Ising tree of six spins with a mode that stretches one bond and shortens another

With Pauli matrices X, Y, Z, and no cut-off on the quanta, whose energy is the unit,
H = h + a†a + gV(a + a†), g = 0.6,
h = 0.25(X₁ + X₂ + X₃ + X₄ + X₅ + X₆) + 0.25(Z₁Z₂ + Z₂Z₃ + Z₃Z₄ + Z₃Z₆ + Z₄Z₅),
V = Z₁Z₂ − Z₂Z₃.
Enclose the lowest energy E.

Bounds are rounded outwards (lower ones down, upper ones up). Gaps come from the printed numbers.

h has the lowest level −1.831. With |A|² = A†A, dropping |a + gV|² leaves h − 0.36V² ≥ −2.842, where
V² = 2 − 2Z₁Z₃.
The bound ignores the commutators
C = [h, V] = −0.5i(Y₁Z₂ + Z₁Y₂ − Y₂Z₃ − Z₂Y₃),
D = [V, C] = −X₁ − X₃ − 2X₂ + 2Z₁X₂Z₃,
C†C = 1 + 0.5(X₁X₂ − Y₁Y₃ − Z₁Z₃ + X₂X₃).

Eigenstates have ⟨[H, Va]⟩ = ⟨(C − V)a − gV²⟩ = 0. Adding cg times this and its adjoint turns the square into |a + g(1 − c)V − gcC|², and leaves h − g²[(1 + c²)V² − c(1 − c)D + c²C†C]. Its lowest level, a lower bound on E for any c, is at least −2.713 at c = 0.1, −2.676 at 0.15, −2.656 at 0.2, −2.661 at 0.25 and −2.738 at 0.3 (near the best of eleven values tried, 20 ms in all). For c = 0.2 the operator is
h − 0.3744V² + 0.0576D − 0.0144C†C = −0.7632 + 0.1924(X₁ + X₃) + 0.1348X₂ + 0.25(X₄ + X₅ + X₆) − 0.0072(X₁X₂ − Y₁Y₃ + X₂X₃) + 0.25(Z₁Z₂ + Z₂Z₃ + Z₃Z₄ + Z₃Z₆ + Z₄Z₅) + 0.756Z₁Z₃ + 0.1152Z₁X₂Z₃.

The adiabatic bound works with the coordinate q = (a + a†)/2 instead. The zero-point energy of an oscillator of frequency κ gives a†a ≥ (1 − κ²)q² − (1 − κ)/2, and what is left can be minimized at each q. The lowest level of h + 1.2qV is concave in q, so it lies above its chords, and its slope is at most 2.4 in size. At q = −1.4, −1.2, …, 1.4 it is at least −4.444, −3.973, −3.505, −3.044, −2.6, −2.199, −1.924, −1.831, −1.89, −2.171, −2.586, −3.037, −3.501, −3.97, −4.443. With κ = 0.15 the worst piece is −1.147 + 2.355q + 0.9775q² − 0.425, at q ≈ −1.205, so E ≥ −2.991. A finer and wider grid gives −2.990 at κ = 0.15, and a coherent state at q = −1.15 gives E ≤ −2.532.

Ritz gives −2.142 with 1 quantum, −2.361 with 2, −2.539 with 4 and −2.569595 with 8. From below, E ≥ x if every 64×64 pivot Fₙ = h + n − x − (n + 1)g²VFₙ₊₁⁻¹V is positive, where a completed square shows Fₙ ≥ n/2 for large n. With that and Ritz at 20 quanta, E is in [−2.5696813, −2.5696812] (0.1 s). Relative to the shift from h's level (≈ 0.739) the gaps are 37% (square), 12% (commutator) and 57% (adiabatic).

uncertified means | h | V² | D | C†C
lowest level at c = 0 | −1.51 | 3.69 | 4.59 | 1.64
at c = 0.2 | −1.49 | 3.74 | 4.54 | 1.63
Ritz state, with ⟨a†a⟩ ≈ 1.2 | −1.23 | 3.82 | 1.28 | 1.62

As g varies, with the lower bounds on the left:
g | square | commutator (c) | adiabatic (κ) | E | coherent state
0.15 | −1.861 | −1.853 (0.25) | −1.874 (0.92) | [−1.845, −1.844] | −1.830
0.3 | −1.983 | −1.942 (0.25) | −2.010 (0.65) | [−1.904, −1.903] | −1.831
0.45 | −2.292 | −2.184 (0.25) | −2.377 (0.3) | [−2.092, −2.091] | −1.959
0.6 | −2.842 | −2.656 (0.2) | −2.990 (0.15) | [−2.570, −2.569] | −2.532
0.9 | −4.580 | −4.384 (0.1) | −4.784 (0.1) | [−4.304, −4.303] | −4.300
1.2 | −7.077 | −6.854 (0.05) | −7.300 (0.05) | [−6.811, −6.810] | −6.810